Casimir bounds for spins 1 on a square orthobicupola

All 16 sites have spin s = 1. H = Σ J Sᵢ·Sⱼ over 32 bonds:
J = 1 on the path 1–2–…–8, 1–8, 1–9, 1–13, 2–9, 2–13, 3–10, 3–14, 4–10, 4–14, 5–11, 5–15, 6–11, 6–15, 7–12, 7–16, 8–12, 8–16, 9–10, 9–12, 10–11, 11–12, 13–14, 13–16, 14–15, 15–16
Bound E₀, the lowest of its 4.3×10⁷ energies, by splitting H into solvable pieces.

Bounds are rounded outwards (lower ones down, upper ones up). Gaps, the slack and its shares come from the printed numbers.

If H is a sum of pieces, E₀ is at least the sum of their lowest eigenvalues. S(A) sums the spins on the sites A, so S(A)² = Σ s(s+1) + 2Σ Sᵢ·Sⱼ. Two such spins of sizes a and b, coupled to c (written a ⊗ b → c), have S(A)·S(B) = [c(c+1) − a(a+1) − b(b+1)]/2. Images are under the 16 symmetries generated by (1 2)(3 8)(4 7)(5 6)(10 12)(14 16), (9 13)(10 14)(11 15)(12 16) and (1 4)(2 3)(5 8)(6 7)(9 10)(11 12)(13 14)(15 16).

Minimizing each bond, E₀ ≥ −32×1×(1 + 1) = −64. That would need S₁·S(2,8,9,13) = −4×2 = −8, below its minimum −5.

A star is a site with some of its neighbours. A linear program shares the couplings among stars:
  0.5 S₁·S(2,8,9,13) ≥ −0.5×1×(4 + 1) = −2.5 [8 images]
  0.5 S₉·S(1,2,10,12) ≥ −0.5×1×(4 + 1) = −2.5 [8 images]
Pairs in several pieces get their full J: 2×0.5 = 1 on 1–2, 1–8, 1–9, 9–10 (and pairs equivalent by symmetry). So E₀ ≥ −8×2.5 − 8×2.5 = −40. Triangles such as S(1,2,9)² gain nothing. Bicliques such as S(1,2)·S(9,13) gain nothing.

S(A)², S(B)² and S(A)·S(B) commute, so mixed pieces are solvable too, bonded or not:
  0.4 S₁·S(2,8,9,13) + 0.05 S(2,8,9,13)² is least at 1 ⊗ 4 → 3: 0.4×(−5) + 0.05×20 = −1 [8 images]
  0.5 S₉·S(1,2,10,12) + 0.0625 S(1,2,10,12)² is least at 1 ⊗ 4 → 3: 0.5×(−5) + 0.0625×20 = −1.25 [8 images]
  −0.025 S(1,4)·S(2,3) + 0.1 S(2,3)² is least at 2 ⊗ 0 → 2: −0.025×0 + 0.1×0 = 0 [4 images]
  −0.075 S₁·S₃ ≥ −0.075×1×1 = −0.075; likewise S₁·S₇, S₂·S₄, S₂·S₈, S₃·S₅, S₄·S₆, S₅·S₇ and S₆·S₈
  −0.125 S₁·S₁₀ ≥ −0.125×1×1 = −0.125 [16 images]
  −0.225 S₁·S₁₂ ≥ −0.225×1×1 = −0.225 [16 images]
  −0.25 S₉·S₁₁ ≥ −0.25×1×1 = −0.25; likewise S₁₀·S₁₂, S₁₃·S₁₅ and S₁₄·S₁₆
  −0.2 S₉·S₁₃ ≥ −0.2×1×1 = −0.2; likewise S₁₀·S₁₄, S₁₁·S₁₅ and S₁₂·S₁₆
Pairs in several pieces get their full J: 2×0.4 + 2×0.125 − 2×0.025 = 1 on 1–2; 0.1 − 0.025 − 0.075 = 0 on 1–3; 2×0.4 + 0.2 = 1 on 1–8; 0.5 + 0.4 + 0.1 = 1 on 1–9; 0.125 − 0.125 = 0 on 1–10; 0.125 + 0.1 − 0.225 = 0 on 1–12; 2×0.5 = 1 on 9–10; 2×0.125 − 0.25 = 0 on 9–11; 2×0.1 − 0.2 = 0 on 9–13 (and pairs equivalent by symmetry). Subtract the squares' s(s+1) terms, 4.4×2 = 8.8. So E₀ ≥ −8×1 − 8×1.25 − 8×0.075 − 16×0.125 − 16×0.225 − 4×0.25 − 4×0.2 − 8.8 = −34.8.

Any state's mean energy bounds E₀ from above. A collinear state with 3, 4, 7, 8, 9, 11, 13, 15 down frustrates 1–2, 3–4, 5–6, 7–8 and gives −28×1 + 4×1 = −24. In a coupled state Sᵢ acts as gᵢS(A) (projection theorem), with g = 1 at first. Joining A to B adds the energy K times the product S(A)·S(B), where K = Σ J gᵢgⱼ over the bonds between them:
  Align S(1,12,16) to 3: g = 1/3.
  Align S(3,9,13) to 3: g = 1/3.
  Align S(5,10,14) to 3: g = 1/3.
  Align S(7,11,15) to 3: g = 1/3.
  S(1,12,16) with S₈, 3 ⊗ 1 → 2: product (6 − 12 − 2)/2 = −4, K = 3×1×(1/3) = 1, energy −4; g scales by (12 − 4)/6 = 4/3 and −1/3.
  S₆ with S(7,11,15), 1 ⊗ 3 → 2: product (6 − 2 − 12)/2 = −4, K = 3×1×(1/3) = 1, energy −4; g scales by (2 − 4)/6 = −1/3 and 4/3.
  S₂ with S(3,9,13), 1 ⊗ 3 → 2: product (6 − 2 − 12)/2 = −4, K = 3×1×(1/3) = 1, energy −4; g scales by (2 − 4)/6 = −1/3 and 4/3.
  S₄ with S(5,10,14), 1 ⊗ 3 → 2: product (6 − 2 − 12)/2 = −4, K = 3×1×(1/3) = 1, energy −4; g scales by (2 − 4)/6 = −1/3 and 4/3.
  S(2,3,9,13) with S(6,7,11,15), 2 ⊗ 2 → 4: product (20 − 6 − 6)/2 = 4, K = 0, energy 0; g scales by 1/2 and 1/2.
  S(1,8,12,16) with S(4,5,10,14), 2 ⊗ 2 → 4: product (20 − 6 − 6)/2 = 4, K = 0, energy 0; g scales by 1/2 and 1/2.
  S(1,4,5,8,10,12,14,16) with S(2,3,6,7,9,11,13,15), 4 ⊗ 4 → 0: product (0 − 20 − 20)/2 = −20, K = 4×1×(−1/6)×(2/9) + 16×1×(2/9)×(2/9) = 52/81, energy −1040/81.
So E₀ ≤ −4×4 − 1040/81 = −2336/81, with S = 0.

method | certified E₀ | relative gap to −30.764
32 bonds | ≥ −64.000 | 108%
+ 176 stars | ≥ −40.000 | 30%
+ 8 triangles | ≥ −40.000 | 30%
+ 14 bicliques | ≥ −40.000 | 30%
68 pieces as above | ≥ −34.800 | 13%
best mixed pieces found on pairs, ≤ 6 connected sites, stars or bicliques (0.2 s) | ≥ −33.658 | 9.4%
SDP, ⟨O†O⟩ ≥ 0 for O linear in the spins (15 moments, <0.1 s) | ≥ −48.001 | 56%
SDP, O quadratic (568 moments, 1 s) | ≥ −31.172 | 1.3%
collinear | ≤ −24.000 | 22%
coupled | ≤ −28.839 | 6.3%
matrix-product state (80 multiplets kept, S = 0, 3 s) | ≤ −30.764 | 0

Uncertified ⟨Sᵢ·Sⱼ⟩, averaged over images, in the matrix-product state (coupled state in brackets): 0.681 (0.741) on 1–2, −1.494 (−1.333) on 1–8, −1.138 (−1.160) on 1–9, −1.164 (−0.988) on 9–10. The last split's slack, −30.764 + 34.8 = 4.036, divides among its pieces by how far their means in that state (from unrounded correlations) exceed their minima:
piece | mean | minimum | share with images
0.4 S₁·S(2,8,9,13) + 0.05 S(2,8,9,13)² | −0.857 | −1 | 28%
−0.075 S₁·S₃ | 0.045 | −0.075 | 24%
−0.125 S₁·S₁₀ | −0.095 | −0.125 | 12%
−0.225 S₁·S₁₂ | −0.195 | −0.225 | 12%
0.5 S₉·S(1,2,10,12) + 0.0625 S(1,2,10,12)² | −1.200 | −1.25 | 10%
−0.025 S(1,4)·S(2,3) + 0.1 S(2,3)² | 0.097 | 0 | 10%
−0.25 S₉·S₁₁ | −0.220 | −0.25 | 3%
−0.2 S₉·S₁₃ | −0.184 | −0.2 | 2%
Rounding makes the shares total 101%.